Lowest energy at 8 flux quanta per cell in a hexagonal lattice with plane group p31m

A spinless charge in the infinite plane has H = (−i∇ − A)² + V, with

V = −0.3 C₁ − 0.2 C₂ + 0.2 C₃
C₁ = cos(2x − y) + cos(x − 2y) + cos(x + y)
C₂ = sin(2x − y) − sin(x − 2y) − sin(x + y)
C₃ = sin(3x − 2y) + sin(3x − y) − sin(2x − 3y) − sin(2x + y) − sin(x − 3y) − sin(x + 2y)

The coordinates are the phases bᵢ·r of the cell's reciprocal basis, so ∇² = ∂x² + ∂x∂y + ∂y², with energies in units of ħ²b₁²/2m. Reciprocal vectors G = (h, j) have integer entries, and |G|² = h² + hj + j². Lengths are in units of 1/b₁. The field B = curl A is uniform, and B times the cell's area is 2π × 8. Bound the bottom E₀ of the spectrum.

Bounds are rounded outwards (lower ones down, upper ones up) unless marked ≈, and the factors exp(−X/2) and √(1 − exp(−X)) below are rounded up. Percentages come from the printed numbers.

The cell's area is 4π²/√0.75, so B ≈ 1.1026578, and without V the Landau levels are (2n + 1)B. Term by term V ≥ −(0.3×3 + 0.2×3 + 0.2×6) = −2.7, and subdividing the cell proves V ≥ v = −0.901. Hence E₀ ≥ B + v ≥ 0.201. By the diamagnetic inequality, E₀ is also at least its value with no field, which plane waves put above −0.079. To mix the two, let K = (−i∇ − A)² ≥ B and write H = 0.8K + (0.2K + V). The bracket is at least the bottom of −0.2∇² + V, which plane waves put above −0.308. So E₀ ≥ 0.8B − 0.308 ≥ 0.574, better than either.

Let P project on the lowest Landau level. It turns a wave exp(iG·r) into exp(−X/2) times a unitary, with X = |G|²/2B. These are the waves of V and V²:

wave | G² | sum of coefficients' sizes ≤ | X | exp(−X/2) ≤
C₁ | 3 | 3 | 1.36 | 0.507
C₂ | 3 | 3 | 1.36 | 0.507
C₃ | 7 | 6 | 3.17 | 0.205
C₄ = cos x + cos y + cos(x − y) | 1 | 3 | 0.453 | 0.798
C₅ = cos 2x + cos 2y + cos(2x − 2y) | 4 | 3 | 1.814 | 0.404
C₇ = cos 3x + cos 3y + cos(3x − 3y) | 9 | 3 | 4.081 | 0.130
C₈ = cos(4x − 2y) + cos(2x − 4y) + cos(2x + 2y) | 12 | 3 | 5.44 | 0.066
C₉ = sin(4x − 2y) − sin(2x − 4y) − sin(2x + 2y) | 12 | 3 | 5.44 | 0.066
C₁₀ = cos(4x − 3y) + cos(4x − y) + cos(3x − 4y) + cos(3x + y) + cos(x − 4y) + cos(x + 3y) | 13 | 6 | 5.89 | 0.053
C₁₁ = sin(4x − 3y) + sin(4x − y) − sin(3x − 4y) − sin(3x + y) − sin(x − 4y) − sin(x + 3y) | 13 | 6 | 5.89 | 0.053
C₁₂ = cos 4x + cos 4y + cos(4x − 4y) | 16 | 3 | 7.26 | 0.027
C₁₃ = cos(5x − 3y) + cos(5x − 2y) + cos(3x − 5y) + cos(3x + 2y) + cos(2x − 5y) + cos(2x + 3y) | 19 | 6 | 8.62 | 0.014
C₁₄ = sin(5x − 3y) + sin(5x − 2y) − sin(3x − 5y) − sin(3x + 2y) − sin(2x − 5y) − sin(2x + 3y) | 19 | 6 | 8.62 | 0.014
C₁₅ = cos(5x − 4y) + cos(5x − y) + cos(4x − 5y) + cos(4x + y) + cos(x − 5y) + cos(x + 4y) | 21 | 6 | 9.52 | 0.009
C₁₆ = cos 5x + cos 5y + cos(5x − 5y) | 25 | 3 | 11.3 | 0.004
C₁₇ = cos(6x − 3y) + cos(3x − 6y) + cos(3x + 3y) | 27 | 3 | 12.2 | 0.003
C₁₈ = cos(6x − 4y) + cos(6x − 2y) + cos(4x − 6y) + cos(4x + 2y) + cos(2x − 6y) + cos(2x + 4y) | 28 | 6 | 12.7 | 0.002

So ‖PVP‖ ≤ 0.9×0.507 + 0.6×0.507 + 1.2×0.205 = 1.0065. Each wave leaks out of the level with amplitude √(1 − exp(−X)), so the squared coupling to higher levels is at most (0.9×0.863 + 0.6×0.863 + 1.2×0.979)² ≤ 6.098. It's also at most ‖PV²P‖, and
V² = 0.315 + 0.01 C₁ − 0.12 C₂ + 0.06 C₃ − 0.04 C₄ + 0.08 C₅ + 0.13 C₇ − 0.015 C₈ + 0.06 C₉ − 0.04 C₁₀ − 0.06 C₁₁ − 0.04 C₁₂ + 0.04 C₁₃ − 0.06 C₁₄ + 0.04 C₁₅ + 0.04 C₁₆ − 0.04 C₁₇ − 0.02 C₁₈
makes that at most 0.315 + 0.03×0.507 + 0.36×0.507 + 0.36×0.205 + 0.12×0.798 + 0.24×0.404 + 0.39×0.13 + 0.045×0.066 + 0.18×0.066 + 0.24×0.053 + 0.36×0.053 + 0.12×0.027 + 0.24×0.014 + 0.36×0.014 + 0.24×0.009 + 0.12×0.004 + 0.12×0.003 + 0.12×0.002 ≤ 0.892. The two blocks of H are at least B − 1.0065 ≥ 0.0961 and 3B + v ≥ 2.4069. The 2×2 matrix with that diagonal and squared coupling 0.892 gives E₀ ≥ −0.241, which is no improvement. From above, the level's Gaussian state damps each wave by exp(−X). Centred at (0, 0)π, where C₁ ≈ 3.00, C₂ ≈ 0 and C₃ ≈ 0, it gives E₀ ≤ 0.872.

The unitaries for (1, 0) and (0, 1) commute up to exp(±2πi × 1/8), so they reduce to 8×8 clock and shift matrices, times phases exp(iθ₁) and exp(iθ₂). Now let P keep N levels. At each θ, Ritz's method gives an upper bound. Any E < (2N + 1)B + v is a lower one if no eigenvalue falls below it on subtracting [PV²P − (PVP)²]/[(2N + 1)B + v − E] (Schur). The best state's energy is stationary in θ, so a grid of half-spacing δ misses it by at most ½Σ|V(G)|(|h| + |j|)²δ² ≈ 14.0δ², an allowance that the lower bounds include.

N | (2N + 1)B + v | E₀ ≥ | E₀ ≤ | width/(B − E₀) | allowance for θ | time
1 | 2.41 | 0.652 | 0.762 | 29% | 0.00074 | 0.6 s
2 | 4.61 | 0.708 | 0.752 | 12% | 0.00074 | 0.7 s
4 | 9.02 | 0.7268 | 0.7341 | 2.0% | 8.2×10⁻⁵ | 1.7 s
8 | 17.84 | 0.72830 | 0.72861 | 0.083% | 8.2×10⁻⁵ | 6.1 s
14 | 31.08 | 0.728323 | 0.728407 | 0.022% | 8.2×10⁻⁵ | 13 s

So 0.728323 ≤ E₀ ≤ 0.728407, and the lattice lowers the energy by between 0.374250 and 0.374335. The lowest level's upper bound alone finds 91% of the proved 0.374250. At other fields:

flux quanta | B | E₀ | B − E₀
0 | 0 | [−0.079, −0.078] | [0.078, 0.079]
4 | 0.5513 | [0.309, 0.311] | [0.240, 0.243]
8 | 1.1026578 | [0.728323, 0.728407] | [0.374250, 0.374335]
16 | 2.2053 | [1.677, 1.679] | [0.526, 0.529]